A one-dimensional complex A₄B with contact forces

The real line holds four bosons A of mass 3 and charge −1 and one particle B of mass 5 and charge 6. H = Σpᵢ²/2mᵢ + Σgᵢⱼδ(xᵢ − xⱼ) over ten pairs (ħ = 1), with the charges' products g(AA) = 1 and g(AB) = −6. Is A₄B stable, and where is the bottom E of its spectrum?

Decimal bounds, including those on the margin of stability, are rounded outwards (lower ones down, upper ones up). Percentages come from the printed bounds.

A pair of reduced mass μ has the cusp exp(−κ|x|), with κ = −μg: κ(AA) = −1 × 3/2 = −3/2 and κ(AB) = 6 × 15/8 = 45/4. So AB is bound at −½ × 45/4 × 6 = −135/4.

Hall–Post: the internal kinetic energy is the sum of the pairs' relative ones with weights (mᵢ + mⱼ)/17, and each weight divides that pair's energy. Dropping the AA repulsion leaves E ≥ −4 × (135/4)/(8/17) = −2295/8 = −286.8750.

Barta: E is at least the least Hψ/ψ of any positive ψ. The product ψ of the ten cusps cancels every δ, and decays in each gap at the rate a = Σκ of the pairs spanning it. With vᵢ = −∂ᵢ ln ψ/mᵢ, the three orderings up to reflection have
ordering | a | v | Hψ/ψ = −Σ½mv² | probability
AAAAB | 27/4, 33/2, 117/4, 45 | −9/4, −13/4, −17/4, −21/4, 9 | −243/32 − 507/32 − 867/32 − 1323/32 − 405/2 = −2355/8 | 33/448
AAABA | 27/4, 33/2, 117/4, 27/4 | −9/4, −13/4, −17/4, 9/2, 9/4 | −243/32 − 507/32 − 867/32 − 405/8 − 243/32 = −435/4 | 55/112
AABAA | 27/4, 33/2, 33/2, 27/4 | −9/4, −13/4, 0, 13/4, 9/4 | −243/32 − 507/32 − 507/32 − 243/32 = −375/8 | 195/448
The least value, in AAAAB, proves E ≥ −2355/8 = −294.3750. The probabilities go as 1/Πa, halved for AABAA with no separate mirror image, and averaging gives E ≤ −10695/112 ≤ −95.4910.

The v need not be a gradient. Squaring ∂ᵢ + mᵢvᵢ proves E ≥ −max Σ½mv² whenever the separation speeds of two neighbours, before and after their exchange, add up to at least −2g: −2 for AA and 12 for AB. The optimum rounds to this, with v reversed and negated in mirror images.
ordering | v | Σ½mv²
AAAAB | −0.81, −1.81, −2.81, −3.81, 5.55 | 116.52285
AAABA | −2.35, −3.35, −4.35, 2.77, 5.41 | 116.58565
AABAA | −3.88, −4.88, 0, 4.88, 3.88 | 116.6064
In AAABA, for instance, AA has 2 × (−1) = −2, AB has 7.12 + 4.88 = 12 with AABAA and BA has 2.64 + 9.36 = 12 with AAAAB. Hence E ≥ −116.6064.

For an upper bound, let the rate in a gap depend freely on the two groups that it separates: a = 10.3 for A–A₃B, 36.6 for B–A₄, 20.6 for A₂–A₂B and 29.5 for AB–A₃.
ordering | probability | v | Σ½mv² | contacts Σga
AAAAB | 0.1409 | −103/30, −103/30, −89/30, −71/30, 7.32 | 190.9 | 10.3 + 20.6 + 29.5 − 219.6 = −159.2
AAABA | 0.5006 | −103/30, −103/30, −89/30, 3.84, 103/30 | 103.1 | 10.3 + 20.6 − 177 − 61.8 = −207.9
AABAA | 0.3585 | −103/30, −103/30, 0, 103/30, 103/30 | 70.73 | 10.3 − 123.6 − 123.6 + 10.3 = −226.6
The unrounded entries give E ≤ −103.8680, and sums of 3, 8 and 24 such functions, with identical particles told apart and then symmetrized, give −107.0421, −107.5306 and −107.8070 (14 s).

Against E ≤ −107.8070, relative gaps are 166% for Hall–Post, 173% for Barta and 8.1% for the unrounded v, whose bound is −116.5741 (10 ms). Dropping the AA repulsion lowers that to −147.293. Uncertified, the optimum's multipliers (and the trial state) give probability 0.463 (0.493) to AAABA, 0.266 (0.325) to AABAA and 0.271 (0.182) to AAAAB, while ⟨δ⟩ is 4.10 (4.96) for AA and 10.74 (10.23) for AB.

The same bound on the fragments gives thresholds of at least −92.4214 for A + A₃B, at least −64.7883 for A₂ + A₂B, −135/4 for AB + A₃ and 0 for B + A₄. So A₄B is stable, by at least 15.3856, or about 14% of |E|.